Certified correlations of a spin-(½, ½, 1, ½) Heisenberg strip with four sites, one triangle and one square per cell

Each cell n ∈ ℤ has spins aₙ, bₙ, cₙ and dₙ of lengths ½, ½, 1 and ½ (ħ = 1), and

H = Σₙ [aₙ·bₙ + 1.5 (aₙ·cₙ + bₙ·cₙ) + cₙ·dₙ + cₙ·cₙ₊₁ + dₙ·dₙ₊₁].

Bound the mean of O = dₙ·dₙ₊₁, averaged over n, in every ground state, and then other correlations.

Bounds, including those on probabilities, are rounded outwards (lower ones down, upper ones up). Widths and probabilities come from the printed bounds.

The spectrum of O runs from −0.75 to 0.25. A matrix-product state of bond dimension χ = 48 has energy at most U = −4.0084 per cell. A ground state of H is a trial state for H + tΣₙO, so if that operator's energy is at least L(t), then t⟨O⟩ ≥ L(t) − U.

For t = −2, that operator is the sum of the translates of

K = a₂·b₂ + 1.5 a₂·c₂ + 1.5 b₂·c₂ + 0.25 c₁·d₁ + 0.75 c₂·d₂ + c₁·c₂ − d₁·d₂.

The lowest sectors of K begin at −3.654 for total spin 0, −3.9754 for 1 and −3.972 for 2. So ⟨O⟩ ≤ (−3.976 + 4.0084)/(−2) ≤ −0.016.

Averaged over translations, any state's density matrix on the consecutive sites d₁, a₂, b₂, c₂, d₂, a₃, b₃, c₃, d₃, a₄ (written d₁…a₄) has equal marginals on its first and last six spins. Minimizing the energy over all such matrices, at round values of t picked with hindsight from the optimization below, gives:

t | L(t) | ⟨O⟩
−2 | −3.795 | ≤ −0.106
−1 | −3.859 | ≤ −0.149
−0.5 | −4.041 | ≤ 0.066
10 | −8.987 | ≥ −0.498
20 | −13.951 | ≥ −0.498
50 | −28.924 | ≥ −0.499

With t optimized for each side, and shown rounded, the interval closes as follows. Each row rests on separate certificates, which are not printed. At infinite t, H drops out, which leaves a bound on O alone, such as an end of its spectrum. Widths are fractions of the operator's spectral range.

best cluster tried of each length, by L(0) | L(0) | best t (lower, upper) | ⟨O⟩ | width | time
c₁…d₂ | −4.525 | ∞, −1.354 | −0.75 to −0.056 | 69% | 0.1 s
c₁…a₃ | −4.525 | ∞, −1.397 | −0.75 to −0.073 | 68% | 0.2 s
a₁…d₂ | −4.525 | ∞, −1.484 | −0.75 to −0.110 | 64% | 0.3 s
c₁…c₃ | −4.278 | ∞, −1.19 | −0.75 to −0.221 | 53% | 0.9 s
d₁…a₄ | −4.243 | 15.83, −1.377 | −0.497 to −0.182 | 32% | 2 s

Without any U, d₁…a₄ allows −0.501 to 0.25; with U = −2.99999 (χ = 1), −0.501 to 0.25; with U = −3.747 (χ = 2), −0.501 to −0.004; with U = −3.898 (χ = 4), −0.501 to −0.104; with U = −3.984 (χ = 8), −0.499 to −0.165. Taking the best of all these bounds on each side gives −0.497 ≤ ⟨O⟩ ≤ −0.221.

The same method bounds other means. The last two columns, from the density matrix that gives L(0) and from the trial state, are uncertified.

operator | spectral range | proved on d₁…a₄ | width | at L(0) | trial state
aₙ·bₙ | 1 | −0.092 to 0.25 | 34% | 0.242 | 0.250
aₙ·cₙ | 1.5 | −0.979 to −0.304 | 45% | −0.736 | −0.808
cₙ·dₙ | 1.5 | −0.830 to −0.114 | 48% | −0.544 | −0.573
cₙ·cₙ₊₁ | 3 | −1.664 to −0.588 | 36% | −1.238 | −0.901
dₙ·dₙ₊₁ | 1 | −0.497 to −0.182 | 32% | −0.414 | −0.362
dₙ·aₙ₊₁ | 1 | −0.539 to 0.068 | 61% | −0.255 | −0.214
bₙ·dₙ | 1 | −0.034 to 0.25 | 28% | 0.223 | 0.224
cₙ·aₙ₊₁ | 1.5 | 0.105 to 0.5 | 26% | 0.445 | 0.394
bₙ·aₙ₊₁ | 1 | −0.582 to 0.063 | 65% | −0.291 | −0.224

These averages over n have consequences. The spins aₙ and cₙ add up to ½ with mean probability 53.6 to 98.6%. The spins cₙ and dₙ add up to ½ with mean probability 40.9 to 88.7%. The signs of ⟨aₙ·bₙ⟩, ⟨dₙ·aₙ₊₁⟩, ⟨bₙ·dₙ⟩ and ⟨bₙ·aₙ₊₁⟩ stay open.